A strict-correlation bound on the ground state of two electrons hopping on 5 sites of a simple cubic lattice

A finite lattice model has two spin-polarized electrons, at most one per site. The sites are A (1,0,0), B (0,1,0), C (1,1,0), D (1,1,1), E (1,1,2). The softened Coulomb pair energy 120/√(r² + 1) is rounded to w = 85, 69, 54, 49 at squared distances r² = 1, 2, 4, 5. An attraction −w to each of B and C (−120 on the site itself) gives the rounded site energies v = A −154, B −205, C −205, D −154, E −103. With n_i counting the particles on site i, the Hamiltonian is Ĥ = T + Σ v_i n_i + W, where W is the total repulsion and T hops with amplitude −t = −30 along the bonds AC, BC, CD, DE. E₀ is its lowest eigenvalue.

Bounds are rounded outwards (lower ones down, upper ones up). Gaps come from the printed numbers.

The pair energies are
   B  C  D  E
A 69 85 69 49
B    85 69 49
C       85 54
D          85

Upper bounds. Without hopping, the best configuration (list of occupied sites) is BC, with repulsion 85 and site energy −410, so E₀ ≤ −325. A trial vector from diagonalizing 10 states gives E₀ ≤ −360.023, with ⟨n⟩ = A 0.14, B 0.92, C 0.60, D 0.29, E 0.05. Gaps are relative to the 35.023 that hopping gains.

Lower bounds. For any potential u, Ĥ = (T + Σ (v_i + u_i) n_i) + (W − Σ u_i n_i). The first part describes free fermions, and is at least the sum of its lowest filled levels, which are rounded down here. The second is classical, and is at least its minimum over the 10 configurations.
1. Take u = 0. The filled levels sum to −246.703 − 191.967 = −438.670. The classical minimum is 49, at AE (tied with BE). So E₀ ≥ −389.670 (gap 85%).
2. Take u = −v, which leaves bare hopping. The filled levels sum to −55.433 − 22.962 = −78.395. The classical minimum is 85 − 410 = −325, at BC. So E₀ ≥ −403.395 (gap 124%).
3. Take the mean field of the trial occupations, Σ_{j≠i} w_ij ⟨n_j⟩, rounded and shifted: u = (54, 0, 34, 45, 26). The filled levels sum to −227.011 − 172.443 = −399.454. The classical minimum is 49 − 80 = −31, at AE. So E₀ ≥ −430.454 (gap 201%).
4. Maximize over u, which is Kohn–Sham theory with the strictly correlated functional, and round: u = (31, 31, 47, 31, 0). The filled levels sum to −207.442 − 160.054 = −367.496. The classical minimum is 69 − 62 = 7, at AB (tied with AC, AD, BC, BD, CD and CE). So E₀ ≥ −360.496 (gap 1.4%).

Before u is rounded, mixtures of the free ground states and of the classical minima share one density, A 0.13, B 0.91, C 0.59, D 0.30, E 0.07 (uncertified). The determinant of the filled levels is itself a trial state, with energy at most −359.9. The gap of 0.473 has two sources: the trial vector lies 0.071 above step 4's sum of levels and 0.402 above its classical minimum. Eight of the vector's likeliest configurations are
configuration | repulsion W | Σu | W − Σu above its minimum | probability
BC | 85 | 78 | 0 | 0.520
BD | 69 | 62 | 0 | 0.235
AB | 69 | 62 | 0 | 0.127
CD | 85 | 78 | 0 | 0.052
BE | 49 | 31 | 11 | 0.034
CE | 54 | 47 | 0 | 0.017
AC | 85 | 78 | 0 | 0.012
AD | 69 | 62 | 0 | 0.0014

Changing the hopping, with u optimized anew and each gap relative to that hopping's gain:
t | E₀ ≥, with u = 0 | E₀ ≥, best u | E₀ ≤ | gap
2 | −361.2 | −325.2278343 | −325.2277946 | 0.017%
5 | −362.0 | −326.40078 | −326.39935 | 0.10%
15 | −369.3 | −336.147 | −336.078 | 0.62%
30 | −389.7 | −360.496 | −360.023 | 1.4%
50 | −426.4 | −402.34 | −400.89 | 1.9%
200 | −798.8 | −784.16 | −780.75 | 0.75%